How a potential on C1 polarizes the rest of 3-fluoroaniline

3-Fluoroaniline, C₆H₆FN, is the planar ring C(NH₂)–CH–C(F)–CH–CH–CH, numbered 1 to 6 in that order, with N7 on C1 and F8 on C3. The ring atoms lie on a circle in the yz plane, with z pointing from its centre to C1 and numbers increasing from +z towards +y, and outside bonds are radial (120° angles within substituents). It has C1–C2 = 1.41, C2–C3 = 1.39, C3–C4 = 1.39, C4–C5 = 1.40, C5–C6 = 1.39, C6–C1 = 1.41, C1–N7 = 1.38, C3–F8 = 1.34, N–H = 1.01 and C–H = 1.09 Å. Ĥ is the Coulomb Hamiltonian of 10 π electrons (48 more are frozen) in 8 orbitals: π₁² π₂² π₃² π₄² π₅² of Hartree–Fock (RHF) in cc-pVDZ, and the 3 virtual π combinations closest to the STO-3G space. Its rounded integrals define a finite-basis problem, not the continuum one. Energies are in Eh, with totals counted from E(RHF) = −384.611 Eh. The Fock levels are π₁ −0.686 (85% on F8), π₂ −0.536 (31% on N7), π₃ −0.445 (39% on N7), π₄ −0.339 (32% on C2), π₅ −0.291 (30% on C4), π₆ 0.236 (30% on C5), π₇ 0.252 (36% on C1) and π₈ 0.466 (19% on C1). Percentages are uncertified weights of orbitals on atoms and, below, of vectors in excitations i → a of the RHF determinant (only the largest are listed).

ψ is the lowest of 1176 ¹A′ states (in Cs), with energy E₀. Let O_b be the number of π electrons on atom b, in Löwdin-orthogonalized projections of the valence STO-3G functions. Adding −εO_a to Ĥ, where a is C1, changes ⟨O_b⟩ by εR_b to first order. Bound R_b, first when b is C5. Bounds are rounded outwards. Widths are taken from the printed bounds; other table entries, intermediate steps and diagnostics use unrounded values.

As an exception, the self-response's ratio to the uncoupled one comes from the printed numbers. Its range is rounded outwards.

R_b = 2⟨f|K⁻¹|g⟩, where K = Ĥ − E₀, and f and g are the parts of O_aψ and O_bψ orthogonal to ψ. An untimed diagonalization, then verified, supplies ψ and the gap in K ⪰ Δ for each symmetry in which f has a part:
symmetry | states | lowest state | Δ | f consists of | ‖f‖ | ‖g‖ | ⟨f, g⟩
¹A′ | 1175 | 49% π₅ → π₆ | 0.238 | 40% π₂ → π₇ and 21% π₂ → π₈ | 0.6278 | 0.6076 | 0.0076

For any x and y, with residuals r = f − Kx and s = g − Ky, J = ⟨f, y⟩ + ⟨x, s⟩ is off by ⟨r|K⁻¹|s⟩. As ‖2K⁻¹ − 1/Δ‖ ≤ 1/Δ, R_b lies in 2J + (⟨r, s⟩ ± ‖r‖‖s‖)/Δ (Barnsley–Robinson). With x = y = 0 this is (0.007597 ± 0.6278×0.6076)/0.238 ≈ [−1.58, 1.64]. Taking x = f/ω, with f's mean excitation energy ω = 0.566, and y likewise, gives 0.0581 + (0.007263 ± 0.1495×0.1350)/0.238 ≈ [0.00, 0.18]. Later rows make J stationary in larger spaces: the span of O_cψ over all atoms c, or excitations of the determinant. Widths are relative to the uncertified R_b = 0.0906.
x and y | dimension | ms | 2J | centre shift | ± | R_b | relative width | R_a
x = y = 0 | 0 | 10 | 0 | 0.032 | 1.603 | [−1.58, 1.64] | 3550% | [0.00, 3.32]
x ∝ f, y ∝ g | 1 | 15 | 0.058 | 0.031 | 0.085 | [0.00, 0.18] | 199% | [1.39, 1.58]
span of all O_cψ | 7 | 17 | 0.055 | 0.041 | 0.074 | [0.02, 0.17] | 166% | [1.41, 1.58]
singles | 15 | 21 | 0.109 | −0.05 | 0.543 | [−0.49, 0.61] | 1210% | [1.23, 2.37]
up to doubles | 135 | 21 | 0.093 | −0.004 | 0.381 | [−0.30, 0.47] | 850% | [1.32, 2.13]
up to triples | 465 | 24 | 0.0909 | −0.0022 | 0.0266 | [0.062, 0.116] | 60% | [1.467, 1.537]
up to quadruples | 900 | 46 | 0.0906 | −0.0001 | 0.0085 | [0.081, 0.100] | 21% | [1.474, 1.494]
up to quintuples | 1125 | 64 | 0.09061 | 0.000039 | 0.000094 | [0.09055, 0.09075] | 0.22% | [1.47655, 1.47723]

2J is no bound off the diagonal: it is too high in the row 'singles' and too low in 'x ∝ f, y ∝ g'. The 7 vectors made from the correlated ψ give an interval 5.1 times narrower than the 135 excitations of the determinant.

For all atoms, beside the uncertified sum over uncoupled RHF orbitals:
b | bonds from C1 | ⟨f, g⟩ | uncoupled | x ∝ f, y ∝ g | span of all O_cψ | up to quintuples | first of all the trial spaces to fix the sign
C1 | 0 | 0.3941 | 1.320 | [1.39, 1.58] | [1.41, 1.58] | [1.47655, 1.47723] | x ∝ f, y ∝ g
C2 | 1 | −0.1546 | −0.490 | [−0.73, −0.52] | [−0.72, −0.54] | [−0.62006, −0.61958] | x ∝ f, y ∝ g
C6 | 1 | −0.1509 | −0.470 | [−0.71, −0.50] | [−0.70, −0.52] | [−0.60121, −0.60079] | x ∝ f, y ∝ g
N7 | 1 | −0.0770 | −0.129 | [−0.26, −0.13] | [−0.220, −0.142] | [−0.17814, −0.17740] | x ∝ f, y ∝ g
C3 | 2 | 0.0076 | 0.012 | [−0.03, 0.20] | [0.02, 0.17] | [0.09010, 0.09044] | span of all O_cψ
C5 | 2 | 0.0076 | 0.012 | [0.00, 0.18] | [0.02, 0.17] | [0.09055, 0.09075] | span of all O_cψ
C4 | 3 | −0.0270 | −0.256 | [−0.35, −0.15] | [−0.36, −0.19] | [−0.26416, −0.26377] | x ∝ f, y ∝ g
F8 | 3 | 0.0001 | 0.0003 | [−0.024, 0.031] | [−0.015, 0.025] | [0.00459, 0.00491] | up to quadruples

Alternation of the sign with the number of bonds provably fails at F8. By the best bounds on R_a, the self-response is 1.11 to 1.12 times the uncoupled one.